Delsarte–Yudin and Cohn–Woo three-point bounds for 59 particles on the sphere S⁵ with the long-range repulsion −r

N = 59 classical particles lie on the unit sphere in ℝ⁶, and r is the chord between two. The energy E sums −r over all 1711 pairs, and E₀ is its minimum.

Bounds are rounded outwards (lower ones down, upper ones up). The percentages that pairs and triples leave or close come from the printed bounds.

With t = x·y = 1 − r²/2, a pair has f(t) = −(2 − 2t)^(1/2). The zonal polynomials of S⁵ are P₁ = t, P₂ = (6t² − 1)/5, P₃ = (8t³ − 3t)/5, P₄ = (80t⁴ − 48t² + 3)/35, P₅ = (24t⁵ − 20t³ + 3t)/7, P₆ = (112t⁶ − 120t⁴ + 30t² − 1)/21, … By the addition theorem, each structure factor S_k = 1 + (2/59) Σ_pairs P_k(t) is a sum of squares. For h = Σ c_k P_k,
E = 1740.5 c₀ − 29.5 h(1) + Σ_pairs (f − h) + 29.5 Σ_(k≥1) c_k S_k,
so E₀ ≥ 1740.5 c₀ − 29.5 h(1) if h ≤ f and c₁, c₂, … ≥ 0.

Where should h touch f? The uniform moments are ⟨t^j⟩ = 0, 1/6, 0, 1/16, 0, 1/32, … If S₁ to S_m vanished, a particle's 58 partners would have Σ t^j = 59⟨t^j⟩ − 1 = −1, 53/6, −1, 43/16, −1, 27/32, … up to j = m. Rule m, the Gauss or Radau quadrature for these sums, puts w partners at each root t of a polynomial. As f's derivatives are nonnegative, its Hermite interpolant there is an h ≤ f. Each has c_k ≥ 0, and proves E₀ ≥ 29.5 Σ w f. The last column is the rule's own 1 + Σ w P_(m+1)(t), which no real configuration can make negative. All entries are calculated from the unrounded t and w.
m | polynomial | t (w) | f(t) | lower bound | S_(m+1)
1 | 58t + 1 | −0.017 (58) | −1.426 | −2440.5 | −11
2 | (t + 1)(342t − 47) | −1 (7.89), 0.137 (50.11) | −2.000, −1.313 | −2407.1 | −11
3 | 312t² + 30t − 47 | −0.439 (26.71), 0.343 (31.29) | −1.697, −1.146 | −2394.95 | −2.9
4 | (t + 1)(376t² − 34t − 47) | −1 (1.73), −0.311 (30.67), 0.402 (25.59) | −2.000, −1.619, −1.094 | −2393.526 | −1.9
5 | 256t³ + 120t² − 66t − 15 | −0.715 (7.15), −0.189 (28.86), 0.435 (21.99) | −1.852, −1.542, −1.063 | −2393.163 | 1.4
At m = 6, the rule has a root outside (−1, 1). Rule 5 has S₇ = 3.3, S₈ = 0.51, S₉ = −0.58, S₁₀ = 1.4, S₁₁ = 1.4. Imposing S_k ≥ 0 up to k = 20 gives −2393.145.

For an explicit h of degree 5, round the nodes to −0.7, −0.7, −0.2, −0.2, 0.4, 0.4 (doubled where h is tangent). Calculated unrounded and shown to 6 decimals, f's divided differences are
order 0: −1.843909, −1.843909, −1.549193, −1.549193, −1.095445, −1.095445
order 1: 0.542326, 0.589431, 0.645497, 0.756247, 0.912871
order 2: 0.09421, 0.112132, 0.184583, 0.26104
order 3: 0.035845, 0.065864, 0.127428
order 4: 0.027291, 0.055967
order 5: 0.026069
h = −1.843909 + 0.542326(t + 0.7) + 0.09421(t + 0.7)² + 0.035845(t + 0.7)²(t + 0.2) + 0.027291(t + 0.7)²(t + 0.2)² + 0.026069(t + 0.7)²(t + 0.2)²(t − 0.4)
= −1.414274 + 0.706581t + 0.176511t² + 0.094613t³ + 0.063788t⁴ + 0.026069t⁵
= −1.380869 + 0.746949 P₁ + 0.178987 P₂ + 0.072711 P₃ + 0.027907 P₄ + 0.007604 P₅.
Here f − h = (t + 0.7)²(t + 0.2)²(t − 0.4)² f⁽⁶⁾(ξ)/720 ≥ 0, h(1) = −0.34671 and E₀ ≥ −2393.18.

Could real particles follow rule 5? Call its shells A, B, C. The polynomials ℓ_a = Σ ℓ_ak P_k that are 1 on shell a and 0 on the others are 0.14 − 0.4068 P₁ + 1.378 P₂, 0.4391 − 0.8543 P₁ − 2.5413 P₂, 0.4209 + 1.2611 P₁ + 1.1633 P₂. Sums of their products would be uniform averages, so a pair in shell c, at t, would carry 59 Σ ℓ_ak ℓ_bk P_k(t)/n_k − ℓ_a(1)δ_bc − ℓ_b(1)δ_ac triangles with the other sides a and b, where n_k = 1, 6, 20 counts harmonics. The table uses the unrounded t and ℓ, and takes each triangle on one of its sides.
ab on c | Gram determinant | count
AA on A | −1.263 | 0.085
AB on A | −0.25 | −0.125
AC on A | 0.233 | 6.191
BB on A | 0.367 | 14.115
BC on A | 0.382 | 14.873
CC on A | −0.159 | 0.922
BB on B | 0.88 | 12.938
BC on B | 0.771 | 11.428
CC on B | 0.515 | 6.873
CC on C | 0.598 | 11.663
The count is negative for AB on A. The count is positive, although a negative determinant forbids the triangle, for AA on A and CC on A.

For three distinct particles x, y, z let u = x·y, v = x·z, p = y·z − uv and q = (1 − u²)(1 − v²). The zonal polynomials of the azimuths about x become Q₀ = 1, Q₁ = p, Q₂ = (5p² − q)/4, Q₃ = (7p³ − 3pq)/4, Q₄ = (21p⁴ − 14p²q + q²)/8, Q₅ = (33p⁵ − 30p³q + 5pq²)/8, … Averaged over triples, M_k[i, j] = 57⟨u^i v^j Q_k⟩ + ⟨u^(i+j) (1 − u²)^k⟩ is positive semidefinite, by the same addition theorem, and the Gram determinant requires q ≥ p². A semidefinite program adds this up to total degree D, and interval arithmetic verifies its bound.
D | moments | nearest shells t (w) with w > 0.06, uncertified | lower bound | seconds
10 | 66 | −0.75 (5.4), −0.36 (10.1), −0.13 (21.1), 0.44 (21.4) | no gain | 0.6
12 | 101 | −0.75 (5.4), −0.38 (9), −0.14 (21.7), 0.17 (0.7), 0.44 (21.1) | −2393.1413 | 1.2
14 | 146 | …, −0.53 (4.7), −0.3 (7.1), −0.14 (20.5), 0.37 (5.2), 0.45 (16.6) | −2393.1318 | 8.5
16 | 203 | …, −0.37 (8.2), −0.16 (16.9), −0.04 (5.3), 0.41 (13.8), 0.48 (7.7) | −2393.1214 | 25

The best of 1000 numerical descents has, numerically, 33 kinds of site, with t from −0.918 to 0.581. Its verified energy gives −2393.1214 ≤ E₀ ≤ −2393.0435. Random positions average −2360.63, so the correlation energy (the amount that the upper bound saves) is 32.41. Pairs alone leave 0.31% of the correlation energy. Triples close 0% of that at D = 10, 3.6% at D = 12, 13.0% at D = 14 and 23.3% at D = 16, leaving 0.24%.

At D = 16 the gain over pairs (uncertified) falls to 90% without M₀, 32% without M₁, 29% without M₂, 39% without M₃, 80% without M₄ and 78% without M₅. It stays above 95% without q ≥ p². These tests don't cover the other constraints. S₁ to S₉ are 0, 0, 0, 0.0015, 0.00014, 1.7, 2.6, 0.62, 0.14 in the relaxed optimum (where 0 means under 10⁻⁴) and 9.9×10⁻¹¹, 3.3×10⁻⁵, 0.00047, 0.0096, 0.079, 2.0, 2.0, 0.68, 0.49 in the trial. On the trial, the certificate's slack comes from penalized triangles (21%), M₂ (18%), M₃ (18%), M₄ (15%), M₅ (13%), M₀ (6%) and smaller terms (9%). No pair's slack can exceed the gap, so interval bounds on it show that a ground state has every r ≥ 0.09.